Chiral Rabi model with a Stark term: which of two sectors lies lower

A doublet (σz = ±1, σ₊ = σ₋† = |↑⟩⟨↓|) couples to untruncated oscillators a and b. In units of a's quantum,
H = a†a + b†b + σz + 0.5σz a†a + 1.5(aσ₊ + a†σ₋) + 1.5(b†σ₊ + bσ₋).
E₁ is the lowest energy among the states that H connects to |0,0,↓⟩ (no quanta in a, none in b), and E₂ the same for |0,1,↓⟩. Enclose E₂ − E₁.

Bounds are rounded outwards (lower ones down, upper ones up), and pivots are rounded down. Gaps come from the printed numbers.

First sector. aσ₊ annihilates |0,0,↓⟩, and b†σ₊ and a†σ₋ alternately generate |0,0,↓⟩, |0,1,↑⟩, |1,1,↓⟩, |1,2,↑⟩, |2,2,↓⟩, …. In this chain d(n) = ⟨n|H|n⟩ and β(n) = ⟨n−1|H|n⟩², counting sites from 0.
|j,j,↓⟩: d(2j) = j + j − 1 − 0.5j = 1.5j − 1, β(2j) = 2.25j.
|j,j+1,↑⟩: d(2j+1) = j + (j+1) + 1 + 0.5j = 2.5j + 2, β(2j+1) = 2.25(j+1).
Thus d = −1, 2, 0.5, 4.5, 2, 7, 3.5, 9.5, … and β = 0, 2.25, 2.25, 4.5, 4.5, 6.75, 6.75, 9, ….

Second sector. aσ₊ annihilates |0,1,↓⟩, and b†σ₊ and a†σ₋ alternately generate |0,1,↓⟩, |0,2,↑⟩, |1,2,↓⟩, |1,3,↑⟩, |2,3,↓⟩, ….
|j,j+1,↓⟩: d(2j) = j + (j+1) − 1 − 0.5j = 1.5j, β(2j) = 2.25j.
|j,j+2,↑⟩: d(2j+1) = j + (j+2) + 1 + 0.5j = 2.5j + 3, β(2j+1) = 2.25(j+2).
Thus d = 0, 3, 1.5, 5.5, 3, 8, 4.5, 10.5, … and β = 0, 4.5, 2.25, 6.75, 4.5, 9, 6.75, 11.25, ….

In the first sector, ψ = (20, −12, 12, −5, 3, −1) has Σψ² = 723 and Σdψ² = −400 + 288 + 72 + 112.5 + 18 + 7 = 97.5, and the links subtract 2(240√2.25 + 144√2.25 + 60√4.5 + 15√4.5 + 3√6.75) ≥ 1485.78, so ⟨H⟩ ≤ (97.5 − 1485.78)/723 ≤ −1.92. For any weight q > 0, a link can lower the energy by at most qψ(n)² + (β/q)ψ(n−1)², by a completed square. So H ≥ diag R, with R(n) = d(n) − q(n) − β(n+1)/q(n+1) and q(0) = 0. In the second sector, q(2j) = 1.25j and q(2j+1) = 1.25(j+2) give
R(2j) = 1.5j − 1.25j − 1.8 = 0.25j − 1.8,
R(2j+1) = 2.5j + 3 − 1.25(j+2) − 1.8 = 1.25j − 1.3.
Beyond site 5, R(n) ≥ R(6) = −1.05 ≥ x = −1.438, so there the pivots of H − x, eliminated inwards by p(n) = d(n) − x − β(n+1)/p(n+1), are at least q(n). From q(6) = 3.75, rounding down:
p(5): 9.438 − 6.75/3.75 → 7.638
p(4): 4.438 − 9/7.638 → 3.259
p(3): 6.938 − 4.5/3.259 → 5.557
p(2): 2.938 − 6.75/5.557 → 1.723
p(1): 4.438 − 2.25/1.723 → 3.132
p(0): 1.438 − 4.5/3.132 → 0.001
All are positive, so E₂ ≥ −1.438 > −1.92 ≥ E₁.

Conversely, for E₂, ψ = (50, −34, 29, −13, 8, −3) has Σψ² = 4739 and Σdψ² = 3468 + 1261.5 + 929.5 + 192 + 72 = 5923, and the links subtract 2(1700√4.5 + 986√2.25 + 377√6.75 + 104√4.5 + 24√9) ≥ 12714.6, so ⟨H⟩ ≤ (5923 − 12714.6)/4739 ≤ −1.433. For E₁, q(2j) = 1.25j and q(2j+1) = 2(j+1) give
R(2j) = 1.5j − 1 − 1.25j − 1.125 = 0.25j − 2.125,
R(2j+1) = 2.5j + 2 − 2(j+1) − 1.8 = 0.5j − 1.8.
Beyond site 5, R(n) ≥ R(6) = −1.375 ≥ x = −1.926, and from q(6) = 3.75:
p(5): 8.926 − 6.75/3.75 → 7.126
p(4): 3.926 − 6.75/7.126 → 2.978
p(3): 6.426 − 4.5/2.978 → 4.914
p(2): 2.426 − 4.5/4.914 → 1.51
p(1): 3.926 − 2.25/1.51 → 2.435
p(0): 0.926 − 2.25/2.435 → 0.001
Hence 0.482 ≤ E₂ − E₁ ≤ −1.433 + 1.926 = 0.493.

With more digits, and the two gaps' sum relative to the splitting of about 0.488:
last site kept | E₁ | E₂ | both gaps/splitting | decided | time
1 | [−2.02, −1.62] | [−1.61, −1.09] | 1.9 | yes | 6 ms
2 | [−1.98, −1.79] | [−1.59, −1.29] | 1.0 | yes | 4 ms
4 | [−1.929, −1.912] | [−1.452, −1.423] | 0.094 | yes | 5 ms
6 | [−1.92410, −1.92338] | [−1.4369, −1.4357] | 0.0039 | yes | 6 ms
8 | [−1.923926, −1.923908] | [−1.436276, −1.436250] | 9.0e-5 | yes | 5 ms
So 0.487632 ≤ E₂ − E₁ ≤ 0.487676 from the last row, against 1 without the coupling. The last row's upper states have ⟨a†a⟩ ≈ 0.281, ⟨b†b⟩ ≈ 0.525 and ⟨σz⟩ ≈ −0.514, against ⟨a†a⟩ ≈ 0.258, ⟨b†b⟩ ≈ 1.54 and ⟨σz⟩ ≈ −0.439 (uncertified).

With the couplings scaled by λ:
λ | E₂ − E₁
0.25 | [0.953, 0.954]
0.5 | [0.826, 0.827]
0.75 | [0.653, 0.654]
1 | [0.487, 0.488]
1.25 | [0.360, 0.361]
1.5 | [0.271, 0.272]
2 | [0.167, 0.168]